Energy bounds for the spin-½ XXZ chain with bonds from the substitution A → AB, B → BABB

An infinite chain has spins Sₙ of length ½ (ħ = 1). A bond of type A adds SˣₙSˣₙ₊₁ + SʸₙSʸₙ₊₁ + 2 SᶻₙSᶻₙ₊₁ to H, and one of type B adds 0.5 (SˣₙSˣₙ₊₁ + SʸₙSʸₙ₊₁) + SᶻₙSᶻₙ₊₁. The letters are those of the infinite word that A → AB, B → BABB generates. Bound the ground-state energy per site, e.

Bounds are rounded outwards (lower ones down, upper ones up). Gaps come from the printed bounds.

The word begins ABBABBBABBABBABBBABBBABB. The letter counts transform by [[1, 1], [1, 3]], with leading eigenvalue 2 + √2, so A and B have frequencies (2 − √2)/2 and √2/2. Counting longer words in the substituted ones gives theirs likewise. Share each term equally among the windows of three spins that hold it. H is the sum of the windows' operators, so e is at least the mean of their lowest levels.

bonds | frequency | operator | lowest level
AB | (2 − √2)/2 | 0.5 (Sˣ₁Sˣ₂ + Sʸ₁Sʸ₂) + Sᶻ₁Sᶻ₂ + 0.25 (Sˣ₂Sˣ₃ + Sʸ₂Sʸ₃) + 0.5 Sᶻ₂Sᶻ₃ | −(3 + √33)/16 ≈ −0.54654
BA | (2 − √2)/2 | 0.25 (Sˣ₁Sˣ₂ + Sʸ₁Sʸ₂) + 0.5 Sᶻ₁Sᶻ₂ + 0.5 (Sˣ₂Sˣ₃ + Sʸ₂Sʸ₃) + Sᶻ₂Sᶻ₃ | −(3 + √33)/16 ≈ −0.54654
BB | −1 + √2 | 0.25 (Sˣ₁Sˣ₂ + Sʸ₁Sʸ₂) + 0.5 Sᶻ₁Sᶻ₂ + 0.25 (Sˣ₂Sˣ₃ + Sʸ₂Sʸ₃) + 0.5 Sᶻ₂Sᶻ₃ | −(1 + √3)/8 ≈ −0.34151

So e ≥ −0.4617.

On four spins equal shares give −0.4824. Shares may depend on the word, if they still add up along the chain. These optimized and rounded ones do better:

bonds | frequency | operator | lowest level
ABB | (2 − √2)/2 | 0.25 (Sˣ₁Sˣ₂ + Sʸ₁Sʸ₂) + 0.5 Sᶻ₁Sᶻ₂ + 0.25 (Sˣ₂Sˣ₃ + Sʸ₂Sʸ₃) + 0.5 Sᶻ₂Sᶻ₃ + 0.25 Sᶻ₃Sᶻ₄ | −0.3939
BAB | (2 − √2)/2 | 0.25 (Sˣ₁Sˣ₂ + Sʸ₁Sʸ₂) + 0.25 Sᶻ₁Sᶻ₂ + 0.5 (Sˣ₂Sˣ₃ + Sʸ₂Sʸ₃) + Sᶻ₂Sᶻ₃ + 0.25 (Sˣ₃Sˣ₄ + Sʸ₃Sʸ₄) + 0.25 Sᶻ₃Sᶻ₄ | −0.5948
BBA | (2 − √2)/2 | 0.25 Sᶻ₁Sᶻ₂ + 0.25 (Sˣ₂Sˣ₃ + Sʸ₂Sʸ₃) + 0.5 Sᶻ₂Sᶻ₃ + 0.25 (Sˣ₃Sˣ₄ + Sʸ₃Sʸ₄) + 0.5 Sᶻ₃Sᶻ₄ | −0.3939
BBB | (−4 + 3√2)/2 | 0.25 Sᶻ₁Sᶻ₂ + 0.5 (Sˣ₂Sˣ₃ + Sʸ₂Sʸ₃) + 0.5 Sᶻ₂Sᶻ₃ + 0.25 Sᶻ₃Sᶻ₄ | −(1 + √5)/8 ≈ −0.4045

So e ≥ −0.4541.

On five spins equal shares give −0.4457. These optimized and rounded ones do better:

bonds | frequency | operator | lowest level
ABBA | 3 − 2√2 | 0.1 (Sˣ₁Sˣ₂ + Sʸ₁Sʸ₂) + 0.15 Sᶻ₁Sᶻ₂ + 0.05 (Sˣ₂Sˣ₃ + Sʸ₂Sʸ₃) + 0.25 Sᶻ₂Sᶻ₃ + 0.05 (Sˣ₃Sˣ₄ + Sʸ₃Sʸ₄) + 0.25 Sᶻ₃Sᶻ₄ + 0.1 (Sˣ₄Sˣ₅ + Sʸ₄Sʸ₅) + 0.15 Sᶻ₄Sᶻ₅ | −0.2421
ABBB | (−4 + 3√2)/2 | 0.1 (Sˣ₁Sˣ₂ + Sʸ₁Sʸ₂) + 0.15 Sᶻ₁Sᶻ₂ + 0.1 (Sˣ₂Sˣ₃ + Sʸ₂Sʸ₃) + 0.25 Sᶻ₂Sᶻ₃ + 0.15 (Sˣ₃Sˣ₄ + Sʸ₃Sʸ₄) + 0.4 Sᶻ₃Sᶻ₄ + 0.05 (Sˣ₄Sˣ₅ + Sʸ₄Sʸ₅) + 0.1 Sᶻ₄Sᶻ₅ | −0.2906
BABB | (2 − √2)/2 | 0.15 (Sˣ₁Sˣ₂ + Sʸ₁Sʸ₂) + 0.25 Sᶻ₁Sᶻ₂ + 0.4 (Sˣ₂Sˣ₃ + Sʸ₂Sʸ₃) + 0.85 Sᶻ₂Sᶻ₃ + 0.2 (Sˣ₃Sˣ₄ + Sʸ₃Sʸ₄) + 0.4 Sᶻ₃Sᶻ₄ + 0.1 (Sˣ₄Sˣ₅ + Sʸ₄Sʸ₅) + 0.1 Sᶻ₄Sᶻ₅ | −0.5455
BBAB | (2 − √2)/2 | 0.1 (Sˣ₁Sˣ₂ + Sʸ₁Sʸ₂) + 0.1 Sᶻ₁Sᶻ₂ + 0.2 (Sˣ₂Sˣ₃ + Sʸ₂Sʸ₃) + 0.4 Sᶻ₂Sᶻ₃ + 0.4 (Sˣ₃Sˣ₄ + Sʸ₃Sʸ₄) + 0.85 Sᶻ₃Sᶻ₄ + 0.15 (Sˣ₄Sˣ₅ + Sʸ₄Sʸ₅) + 0.25 Sᶻ₄Sᶻ₅ | −0.5455
BBBA | (−4 + 3√2)/2 | 0.05 (Sˣ₁Sˣ₂ + Sʸ₁Sʸ₂) + 0.1 Sᶻ₁Sᶻ₂ + 0.15 (Sˣ₂Sˣ₃ + Sʸ₂Sʸ₃) + 0.4 Sᶻ₂Sᶻ₃ + 0.1 (Sˣ₃Sˣ₄ + Sʸ₃Sʸ₄) + 0.25 Sᶻ₃Sᶻ₄ + 0.1 (Sˣ₄Sˣ₅ + Sʸ₄Sʸ₅) + 0.15 Sᶻ₄Sᶻ₅ | −0.2906

So e ≥ −0.4316.

From above, cut the chain into blocks in symmetrized ground states, so that cut bonds average to zero. For example, open blocks have ground energies −1.000 for A, −0.500 for B, −1.561 for ABB, −1.366 for BAB and −1.093 for BBB. Optimized cuts give e ≤ −0.353 for blocks of up to 2 spins, −0.392 for 4, −0.400 for 6, −0.404 for 8, −0.406 for 10, −0.408 for 12 and −0.409 for 14. With up to six, the main blocks are BABBA (30% of the spins), ABBAB (21%) and BBABB (21%). After 5 substitutions A and B become blocks of 232 and 560 spins that tile the chain with the frequencies of A and B. On them, matrix-product states of bond dimension 16 have energies of at most −96.34 and −232.67, so the mean energy over the mean length gives e ≤ −0.4154.

In the optimized lower bounds below, each window may pass to the next any operator on their common spins, which can beat the shares printed above. A gap is the distance to −0.4154, as a fraction of |e| ≈ 0.4154.

spins | words | equal shares | gap | optimized | gap | time
3 | 3 | −0.4617 | 11% | −0.4617 | 11% | 0.06 s
4 | 4 | −0.4824 | 16% | −0.452 | 8.8% | 0.1 s
5 | 5 | −0.4457 | 7.3% | −0.430 | 3.5% | 0.4 s
6 | 6 | −0.453 | 9.1% | −0.429 | 3.3% | 0.7 s
7 | 7 | −0.438 | 5.4% | −0.4220 | 1.6% | 6 s

Hence −0.4220 ≤ e ≤ −0.4154. The lower bound comes from the optimized windows of seven spins in this table, by a separate certificate that is not printed.